Is there a complete gap above band 2 of a square lattice with plane group p4?

An atom in the infinite continuum has H = −∇² + V with

V = 5 [cos(2x − y) + cos(x + 2y)] − 4 (cos 3x + cos 3y).

Lengths are in units of a/2π and energies of (2πħ/a)²/2m, for a square of side a. Reciprocal vectors G = (h, j) have integer entries, and |G|² = h² + j². Bound Δ = min E₃(k) − max E₂(k), over the whole Brillouin zone of the primitive cell.

Bounds are rounded outwards (lower ones down, upper ones up), and squared distances are rounded up. Percentages and bounds on Δ come from the printed numbers, unless marked “before rounding” or “by slope”.

Term by term V ≥ −(5×2 + 4×2) = −18, and subdividing the cell proves V ≥ v = −14.9. Treated as separate oscillators (uncertified), the wells give no gap above band 2, to the digits shown.

well at (in units of π) | per primitive cell | V | curvatures κ | quanta √(2κ) | lowest level
(0.64, 0.08) | 4 | −14.9 | 45.8, 55.3 | 9.57, 10.5 | −4.9
(0.72, 0.64) | 4 | −6.4 | 9.25, 52.3 | 4.30, 10.2 | 0.9
(0, 0) | 1 | 2.0 | 11.0, 11.0 | 4.69, 4.69 | 6.7

Symmetry and time reversal leave 1/4 of the zone, a triangle with corners Γ = (0, 0), M = (1/2, 1/2) and M′ = (1/2, −1/2), where |k|² ≤ 1/2. Plane waves up to a cutoff give upper bounds. On the rest H(k) ≥ d(G) = (|G| − |k|max)² − 14.9. If every d exceeds −5.8, subtracting Σ V|G⟩⟨G|V/(d + 5.8) over them (Schur) gives a lower matrix, whose levels below −5.8 are lower bounds at every k. Where a coarse search puts the edges, the two matrices give:

G² up to | waves | least d | E₂ at Γ | E₃ at M
2 | 9 | (√4 − 0.707)² − 14.9 ≈ −13.2 | ≤ −1.0495, no lower bound | ≤ −0.7015, no lower bound
5 | 21 | (√8 − 0.707)² − 14.9 ≈ −10.4 | ≤ −3.7319, no lower bound | ≤ −3.1382, no lower bound
13 | 45 | (√16 − 0.707)² − 14.9 ≈ −4.1 | [−12.6319, −5.4357] | [−9.7158, −4.9816]
29 | 97 | (√32 − 0.707)² − 14.9 ≈ 9.6 | [−6.0384, −5.9119] | [−5.9670, −5.8622]
53 | 177 | (√58 − 0.707)² − 14.9 ≈ 32.8 | [−5.9697, −5.9677] | [−5.9194, −5.9167]
90 | 293 | (√97 − 0.707)² − 14.9 ≈ 68.7 | [−5.9689709, −5.9689633] | [−5.918673, −5.918650]

With 293 waves, the symmetry points and corners show that Δ ≤ −5.9186 + 5.969 = 0.0504:

k | levels for V = 0 | lower bands, roughly | E₂ | E₃
Γ | 0, 1 (×4) | −6.007 | [−5.9690, −5.9689] | [−5.8988, −5.8987]
X = (1/2, 0) | 1/4 (×2), 5/4 (×4) | −5.992 | [−5.9879, −5.9878] | [−5.8989, −5.8988]
M | 1/2 (×4) | −5.988 | [−5.9879, −5.9877] | [−5.9187, −5.9186]

In between, use that H(k) − |k|² is affine in k. Cut the domain into six cells and freeze the two lowest states of each centre. Their top Ritz value is at least E₂ and convex in k, so the corners prove E₂ ≤ −5.9154:

corners | top Ritz value there
Γ, (1/4, 0), (1/4, −1/4) | −5.9311, −5.9604, −5.9432
Γ, (1/4, 1/4), (1/4, 0) | −5.9311, −5.9432, −5.9604
(1/4, −1/4), (1/2, 0), M′ | −5.9507, −5.9170, −5.9154
(1/4, 0), (1/4, 1/4), (1/2, 0) | −5.9614, −5.9419, −5.9531
(1/4, 0), (1/2, 0), (1/4, −1/4) | −5.9614, −5.9530, −5.9419
(1/4, 1/4), M, (1/2, 0) | −5.9507, −5.9154, −5.9171

For E₃, cut the domain afresh, and in each cell add to the lower matrix a large multiple of the projector on the centre's two lowest states. That has rank two, so the least eigenvalue μ is still at most E₃. For any point c, μ − |k − c|² is concave in k, so its least value at the corners bounds the whole cell. With rounded entries this gives E₃ ≥ −5.9708:

corners | μ there | c | squared distance to c | least difference
Γ, (1/4, 1/4), (1/2, 0) | −5.9066, −5.9104, −5.9033 | (0.25, 0.01) | 0.0626, 0.0576, 0.0626 | −5.9692
Γ, (1/2, 0), (1/4, −1/4) | −5.9083, −5.9031, −5.9099 | (0.24, −0.01) | 0.0577, 0.0677, 0.0577 | −5.9708
(1/4, −1/4), (1/2, −1/4), M′ | −5.9108, −5.9135, −5.9230 | (0.39, −0.39) | 0.0392, 0.0317, 0.0242 | −5.9500
(1/4, −1/4), (1/2, 0), (1/2, −1/4) | −5.9118, −5.9026, −5.9127 | (0.38, −0.15) | 0.0269, 0.0369, 0.0244 | −5.9395
(1/4, 1/4), (1/2, 1/4), (1/2, 0) | −5.9117, −5.9128, −5.9009 | (0.38, 0.15) | 0.0269, 0.0244, 0.0369 | −5.9386
(1/4, 1/4), M, (1/2, 1/4) | −5.9105, −5.9231, −5.9134 | (0.39, 0.39) | 0.0392, 0.0242, 0.0317 | −5.9497

Conversely, E₂ ≥ −5.9689709 at Γ and E₃ ≤ −5.918650 at M′, so Δ ≤ 0.0503209. The slack is the distance to that, as a share of its size. Now bisect the worst cell repeatedly, each half keeping its parent's bound if that is better. Here the corner values and distances aren't rounded. For comparison, the last column uses only that √(E + 14.9) has slope at most 1 in k, with at least as many cells.

cells | max E₂ ≤ | min E₃ ≥ | Δ ≥ | slack | time | Δ ≥, by slope
1 + 1 | −5.7100 | −6.1896 | −0.4796 | 1053% | 60 ms | −6.2296
6 + 6 | −5.9154 | −5.9683 | −0.0529 | 205% | 0.4 s | −3.0710
24 + 24 | −5.9593 | −5.9231 | 0.0362 | 28% | 1.7 s | −1.4978
100 + 100 | −5.96886 | −5.91868 | 0.05018 | 0.28% | 6.8 s | −0.7078
400 + 100 | −5.968963 | −5.918680 | 0.050283 | 0.075% | 12 s | −0.3139

So 0.050283 ≤ Δ ≤ 0.0503209, and the gap is complete. Before rounding, the cutoff's uncertainty in the two levels behind the upper bound makes up 82% of this interval. Discarding the cells whose bounds rule them out puts the maximum within 0.017 of Γ and the minimum within 0.045 of M′, up to symmetry, so the gap is indirect.

The same proof at other depths gives:

V scaled by | max E₂ | min E₃ | Δ
0.25 | [0.1740, 0.1742] | [−0.0122, −0.0121] | [−0.1864, −0.1861]
0.5 | [−1.5228, −1.5227] | [−1.5072, −1.5071] | [0.0155, 0.0157]
0.75 | [−3.6230, −3.6229] | [−3.5677, −3.5675] | [0.0552, 0.0555]
1 | [−5.9689709, −5.968963] | [−5.918680, −5.918650] | [0.050283, 0.0503209]

The gap opens between 0.25 and 0.5 times this depth.